A ground-state bootstrap for a spin-½ chain with XZX, YY and X terms

Each site n ∈ ℤ has a spin ½, with Pauli matrices Xₙ, Yₙ, Zₙ, and

H = Σₙ [−XₙZₙ₊₁Xₙ₊₂ + YₙYₙ₊₁ − Xₙ].

Without a trial state, bound ⟨Xₙ⟩ and the energy per site, e, in every translation-invariant ground state.

Bounds are rounded outwards (lower ones down, upper ones up). Widths and percentages come from the printed bounds.

A ground state is stationary and no local operator A can lower its energy, so ⟨[H, A]⟩ = 0 and ⟨A†[H, A]⟩ ≥ 0. Here

[H, Xₙ] = 2i(−Yₙ₋₁Zₙ − ZₙYₙ₊₁ − Xₙ₋₁YₙXₙ₊₁),
[H, Yₙ] = 2i(−Zₙ − Xₙ₋₂Zₙ₋₁Zₙ + Xₙ₋₁XₙXₙ₊₁ − ZₙZₙ₊₁Xₙ₊₂),
[H, Zₙ] = 2i(Yₙ + Yₙ₋₁Xₙ + XₙYₙ₊₁ + Xₙ₋₂Zₙ₋₁Yₙ + YₙZₙ₊₁Xₙ₊₂).

A semidefinite program over locally translation-invariant density matrices on four spins gives only ⟨Xₙ⟩ ≥ −1. Each line adds one equation, or the real part of one inequality, rescaled and with its strings translated to the origin. It was picked for its gain and brevity, from up to 12 violated ones tried at that step. Its value at the previous optimum and the program's new bound follow. Any last steps that gained almost nothing are left out.
- A = 2Y₁Y₂ + iZ₁Y₂: ⟨10X₁ − 4X₁X₂ − 4X₁Z₂ − 2Y₁Y₂ + 11X₁Z₂X₃ − 4X₁X₂Z₃X₄⟩ ≥ 4 (was −14.00), and now ⟨Xₙ⟩ ≥ −0.643.
- A = X₁Y₂X₃: ⟨X₁ − X₁Z₃ − Z₁X₃ − X₁Z₂X₃ − X₁Y₂Z₃Y₄ − Y₁Z₂Y₃X₄⟩ = 0 (was −1.62), and now ⟨Xₙ⟩ ≥ −0.481.
- A = X₁Y₂ + 2iX₁Z₂: ⟨5X₁ − 10Y₁Y₂ − 4Z₁X₂ + 6X₁Z₂X₃ + 4Y₁Y₂X₃⟩ ≥ 4 (was −0.87), and now ⟨Xₙ⟩ ≥ −0.414.
- A = Y₁Z₂: ⟨X₁ + Y₁Y₂ − Z₁Z₂ − Z₁X₃ + Y₁X₂Y₃ − X₁Z₂Z₃Z₄ + Y₁Y₂Z₃X₄⟩ = 0 (was −0.71), and now ⟨Xₙ⟩ ≥ −0.391.

Starting afresh from ⟨Xₙ⟩ ≤ 1:
- A = Y₁: ⟨Z₁ − X₁X₂X₃ + X₁Z₂Z₃ + Z₁Z₂X₃⟩ = 0 (was −1.00), and now ⟨Xₙ⟩ ≤ 0.915.
- A = Y₁Z₂: ⟨X₁ + Y₁Y₂ − Z₁Z₂ − Z₁X₃ + Y₁X₂Y₃ − X₁Z₂Z₃Z₄ + Y₁Y₂Z₃X₄⟩ = 0 (was 0.21), and now ⟨Xₙ⟩ ≤ 0.910.

Starting afresh from e ≤ 1.807:
- A = 3Z₁Y₂ + iZ₁Z₂: ⟨20X₁ − 6X₁X₂ − 6X₁Z₂ − 20Y₁Y₂ − 6Z₁X₂ + 31X₁Z₂X₃ + 6Y₁Y₂X₃ − 6X₁Z₂X₃X₄⟩ ≥ 6 (was −57.22), and now e ≤ 0.371.
- A = Y₁X₂ + 2iZ₁X₂: ⟨5X₁ − 4X₁Z₂ − 10Y₁Y₂ + 4X₁Y₂Y₃ + 6X₁Z₂X₃⟩ ≥ 4 (was −2.98), and now e ≤ 0.074.
- A = X₁Y₂ − 2iY₁Y₂ + Y₁Z₂: ⟨11X₁ − 2Z₁ − 4X₁X₂ + 2X₁Z₂ − 4Y₁Y₂ + 13X₁Z₂X₃ − 2Y₁Y₂X₃ − 2Z₁Z₃X₄ − 4X₁Z₂X₃X₄ + 4Z₁X₂Z₃X₄⟩ ≥ 4 (was −4.00), and now e ≤ −0.061.

The state may be averaged over complex conjugation and over the Pauli strings that commute with H, which settles many equations. With the remaining ones that fit the window (for single strings A within it), and the inequalities of all A on k adjacent spins, the bounds are as follows. Widths are those of e, relative to the estimate |e| ≈ 1.42325 from the trial state below.

spins | k | equations | ⟨Xₙ⟩ | e | width / |e| | time
3 | 1 | 1 | −0.666 to 0.917 | −2.001 to 0.329 | 164% | 0.05 s
4 | 2 | 6 | −0.111 to 0.907 | −1.528 to −0.727 | 56% | 0.1 s
5 | 3 | 28 | 0.083 to 0.861 | −1.5160 to −1.167 | 25% | 1 s
6 | 3 | 120 | 0.096 to 0.835 | −1.514 to −1.192 | 23% | 27 s

A matrix-product state of bond dimension 32 has ⟨Xₙ⟩ = 0.3682 and proves e ≤ −1.42325. On five spins:

conditions | ⟨Xₙ⟩
equations only | −0.658 to 0.900
equations, k = 1 | −0.489 to 0.900
equations, k = 2 | −0.037 to 0.899
equations, k = 3 | 0.083 to 0.861
e ≤ −1.42325 only | 0.009 to 0.613
equations, k = 3, e ≤ −1.42325 | 0.134 to 0.515

The interval from commutators, of width 0.778, is 1.3 times wider than the one from the trial energy, of width 0.604. On five spins positivity alone gives e ≥ −1.5204, and commutators raise that to −1.5160, closing about 5% of its gap to −1.42325. Without a trial state, the best bounds are 0.096 ≤ ⟨Xₙ⟩ ≤ 0.835 and −1.514 ≤ e ≤ −1.192. They come from the first table's row for six spins. The programs' certificates are not printed.